Moment bounds for ions of spin 1/2 and 1 joined by two ligands at 90°

The cluster has seven orbitals and 11 electrons, with model parameters in eV:
- ion A: orbital d₁ at ε = −2; U = 5
- ligands L and M: orbitals x and y at ε = −6; U = 4, J = 1.2
- ion B: orbitals d₁ and d₂ at ε = −5.4; U = 5, J = 0.8
Each atom has Σ εᵢnᵢ + U Σ nᵢ↑nᵢ↓, plus Kanamori's (U − 5J/2)nᵢnⱼ − 2J Sᵢ·Sⱼ + J(c†ᵢ↑c†ᵢ↓cⱼ↓cⱼ↑ + h.c.) for each pair of its orbitals. The hopping −t Σσ (c†ᵢσ cⱼσ + h.c.) has t = 1.06 for A(d₁)–L(x), A(d₁)–L(y), B(d₁)–L(y), A(d₁)–M(x), A(d₁)–M(y) and B(d₁)–M(y); t = −1.06 for B(d₁)–L(x) and B(d₁)–M(x).

E(S) is this finite model's lowest energy with total spin S, measured from −34.2 eV, the rounded minimum without hopping. Do high-degree operators on single atoms or bilinears between atoms give the better lower bound?

Bounds are rounded outwards (lower ones down, upper ones up). Gaps and percentages come from the printed numbers, and those marked ≤ are rounded up.

Writing n(s) for n electrons with spin s, the interacting atoms have these lowest energies at and near their fillings:
- A: 0(0) at 0; 1(1/2) at −2; 2(0) at 1
- L and M: 2(0) at −9.2; 2(1) at −11.6; 3(1/2) at −12; 4(0) at −12
- B: 1(1/2) at −5.4; 2(0) at −6.6; 2(1) at −8.2; 3(1/2) at −5.2

Without hopping, a lowest state has 1(1/2) on A, 4(0) on L, 4(0) on M and 2(1) on B, at −2 − 12 − 12 − 8.2. With it, numerical eigenvectors give E(1/2) ≤ −2.15740 and E(3/2) ≤ −2.18549. For certified lower bounds we minimize ⟨H⟩ over symmetric moments that make ⟨X†Y⟩ positive semidefinite for X and Y in one list for the whole cluster, in a state annihilated by Σnᵢ − 11, by the total Sᶻ − S and S⁺, and by operators that lead to an impossible sector. The list always has 1, c, c† and the bilinears within each atom.

One route adds the bilinears between atoms, which gives the D, Q and G conditions. The other makes each interacting atom's density matrix positive, and adds the spin-½ parts of its cubic operators c†cc and quintic ones c†c†ccc, with adjoints, in which just one orbital, a hopping one, appears an odd number of times. For example, with L's orbitals numbered in order, the commutator of c₁↑ with that atom's energy is −6c₁↑ + 4n₁↓c₁↑ + 0.4n₂↑c₁↑ + 1.6n₂↓c₁↑ − 1.2S⁻₂c₁↓ + 1.2c†₁↓c₂↓c₂↑. Spin dressing adds Sᶻc↑ + S⁻c↓, with an ion's spin and another atom's hopping electron.

constraints | moments for each S | seconds | E(1/2) ≥ | E(3/2) ≥ | gap/|E(1/2)|
atomic density matrices | 179, 179 | 0.3 | −2.997 | −2.1941 | 39%
those + cubic | 433, 433 | 1.2 | −2.541 | −2.18556 | 18%
those + cubic + quintic | 937, 937 | 4.4 | −2.486 | −2.18556 | 15%
DQG | 595, 595 | 1.6 | −2.15741 | −2.18550 | ≤0.01%
DQG + atomic density matrices | 607, 607 | 4.7 | −2.15741 | −2.18550 | ≤0.01%
both routes | 1271, 1271 | 19 | −2.15741 | −2.18550 | ≤0.01%
both + spin dressing | 1621, 1621 | 37 | −2.15741 | −2.18550 | ≤0.01%

For the doublet, which hopping takes down to −2.16 eV, DQG ends within 0.01 meV, while the atomic route leaves 328.6 meV. The trial states put the doublet 28.09 meV above the quartet, and the table proves at least 28.08 meV. These are some uncertified optimal moments for S = 1/2, each rounded on its own, where a hop is Σσ (c†c + h.c.).

mean of | first row | with cubic | DQG | last row | trial state, symmetrized
electrons in A(d₁) | 1.000 | 1.096 | 1.201 | 1.201 | 1.201
electrons in L(x) | 1.750 | 1.857 | 1.899 | 1.899 | 1.899
electrons in L(y) | 1.750 | 1.857 | 1.899 | 1.899 | 1.899
electrons in B(d₁) | 1.000 | 1.126 | 1.201 | 1.201 | 1.201
electrons in B(d₂) | 1.999 | 1.349 | 1.000 | 1.000 | 1.000
spin squared on A | 0.750 | 0.678 | 0.599 | 0.599 | 0.599
spin squared on B | 0.752 | 1.405 | 1.748 | 1.748 | 1.748
hop A(d₁)–L(x) | 0.707 | 0.524 | 0.400 | 0.400 | 0.400
hop A(d₁)–L(y) | 0.707 | 0.524 | 0.400 | 0.400 | 0.400
hop L(x)–B(d₁) | −0.707 | −0.482 | −0.400 | −0.400 | −0.400
hop L(y)–B(d₁) | 0.707 | 0.482 | 0.400 | 0.400 | 0.400
spin product of A and B | −0.295 | −0.496 | −0.720 | −0.720 | −0.720

Scaling every hopping changes the comparison as follows, leaving out S = 3/2 (within 1 meV throughout).

S | factor | E(S) ≤ | with cubic | gap | DQG | gap
1/2 | 0.25 | −0.18113 | −0.1849 | 2.1% | −0.18114 | ≤0.01%
1/2 | 0.5 | −0.66691 | −0.7153 | 7.3% | −0.66693 | ≤0.01%
1/2 | 2 | −7.50679 | −7.653 | 1.9% | −7.50689 | ≤0.01%
1/2 | 4 | −19.69744 | −19.7868 | 0.45% | −19.69748 | ≤0.01%